Stability against breakup of a biexciton with hole masses 2 and 1 and electron masses 5 and 1.5 in a plane

Four point charges move in a continuous plane, with H = Σ pᵢ²/2mᵢ + Σᵢ<ⱼ qᵢqⱼ/rᵢⱼ and ħ = 1. Particles 1 to 4 have charges −1, +1, −1, +1 and masses 5, 2, 1.5, 1. E is the bottom of the spectrum, at zero total momentum. Labels such as 12 name groups of particles. Is there a bound state, and by how much?

All bounds are rounded outwards (lower ones down, upper ones up), with T and the required −V rounded up. Percentages come from the printed numbers and, except the first trial function's, are rounded down.

By the HVZ theorem the continuum starts at the lowest breakup into two fragments. A trial energy proves binding only against lower bounds on those. A fragment with no attraction counts as 0, and a pair with attraction −g/r and ν = 1/mᵢ + 1/mⱼ has −2g²/ν. Triples are bounded below by a verified local energy (Barta) or by their pairs. Upper bounds come from Gaussians or from their own breakups. Rounded outwards:
12: g = 1, ν = 0.7, energy [−2.8572, −2.8571]
14: g = 1, ν = 1.2, energy [−1.6667, −1.6666]
23: g = 1, ν = 7/6, energy [−1.7143, −1.7142]
34: g = 1, ν = 5/3, energy −1.2
123: [−2.8934, −2.8702], at least 0.45% below its pair 12
124: [−2.8732, −2.8616], at least 0.15% below its pair 12
134: [−1.7292, −1.7174], at least 3.0% below its pair 14
234: [−1.7476, −1.7376], at least 1.3% below its pair 23

The breakups are:
fragments | their charges | energy
12 + 34 | 0, 0 | [−4.0572, −4.0571]
14 + 23 | 0, 0 | [−3.3810, −3.3808]
123 + 4 | −1, +1 | [−2.8934, −2.8702]
124 + 3 | +1, −1 | [−2.8732, −2.8616]
234 + 1 | +1, −1 | [−1.7476, −1.7376]
134 + 2 | −1, +1 | [−1.7292, −1.7174]
13 + 24 | −2, +2 | 0
The lowest is 12 + 34.

A first trial function is exp(−Σ aᵢⱼrᵢⱼ²), with a₁₂ = 3.2, a₁₄ = 0.0073, a₂₃ = 0.0078, a₃₄ = 0.56 and the rest zero. Its kinetic energy is Σaν ≈ (3.2 × 0.7 + 0.0073 × 1.2 + 0.0078 × 7/6 + 0.56 × 5/3) ≈ 3.19. Each ⟨1/r⟩ is √(2π/Ω), where Ω is the pair's resistance in a network of conductances aᵢⱼ: Ω₁₂ = 0.3121, Ω₁₃ = 66.72, Ω₁₄ = 66.78, Ω₂₃ = 66.71, Ω₂₄ = 66.77, Ω₃₄ = 1.774. The potential energy is −4.487 + 0.3069 − 0.3067 − 0.3069 + 0.3068 − 1.882 ≈ −6.37. The total, about −3.18, is 22% short of −4.0572.

Sums of such Gaussians, with every aᵢⱼ locally optimized as a random search adds terms, under a growing cap on their widths, give in ball arithmetic the upper bounds U. Margins are relative, and rounded down.
Gaussians | U | margin below −4.0572 | seconds
1 | −3.17 | −21.9% | 0.04
3 | −3.83 | −5.60% | 0.1
8 | −4.02 | −0.917% | 0.4
20 | −4.1425 | 2.10% | 0.8
60 | −4.1873 | 3.20% | 1.7
200 | −4.1930 | 3.34% | 6.8
With one Gaussian, this search didn't improve on the function above.

U first passes −4.0572 with 20 Gaussians. The system is bound, by at least 0.135. A separate splitting of H into triples gives E ≥ −4.941, so the binding energy is at most 0.884.

In the last trial state (⟨1/r⟩ is rounded so as to raise the energy, and ⟨r⟩ is uncertified):
pairs | qᵢqⱼ | ⟨1/r⟩ | ⟨r⟩ | ⟨r⟩ of the pair alone
12 | −1 | 5.0882 | 0.418 | 0.350
13 | +1 | 1.4063 | 1.16 | –
14 | −1 | 1.8880 | 1.13 | 0.600
23 | −1 | 1.9158 | 1.11 | 0.583
24 | +1 | 1.3803 | 1.22 | –
34 | −1 | 2.2805 | 0.854 | 0.833
Its potential energy is thus V ≤ −8.3859, and its kinetic energy is found to be T ≤ 3.7688/m₁ + 3.6425/m₂ + 1.0164/m₃ + 0.94054/m₄. For other masses the same state, best dilated, gives E ≤ −V²/(4T). That proves binding if it's below each breakup whose fragments don't have opposite charges, since a 1/r tail binds any that do. For example:
change | T | E ≤ | those breakups ≥ | verdict
m₁ × 0.8 | 4.3816 | −4.012 | −3.867 (12 + 34) | bound
m₁ × 1.25 | 4.0424 | −4.349 | −4.231 (12 + 34) | bound
m₂ × 0.8 | 4.6485 | −3.782 | −3.625 (12 + 34) | bound
m₂ × 1.25 | 3.8289 | −4.591 | −4.534 (12 + 34) | bound
m₃ × 0.8 | 4.3626 | −4.029 | −3.949 (12 + 34) | bound
m₃ × 1.25 | 4.0577 | −4.332 | −4.162 (12 + 34) | bound
m₄ × 0.8 | 4.4283 | −3.970 | −3.901 (12 + 34) | bound
m₄ × 1.25 | 4.0051 | −4.389 | −4.221 (12 + 34) | bound
At the original masses it's enough that −V ≥ 8.2493 > √(4 × 4.1932 × 4.0572). The repulsions add up to at most 2.787 and can only raise thresholds, so they could all be 4.9% stronger.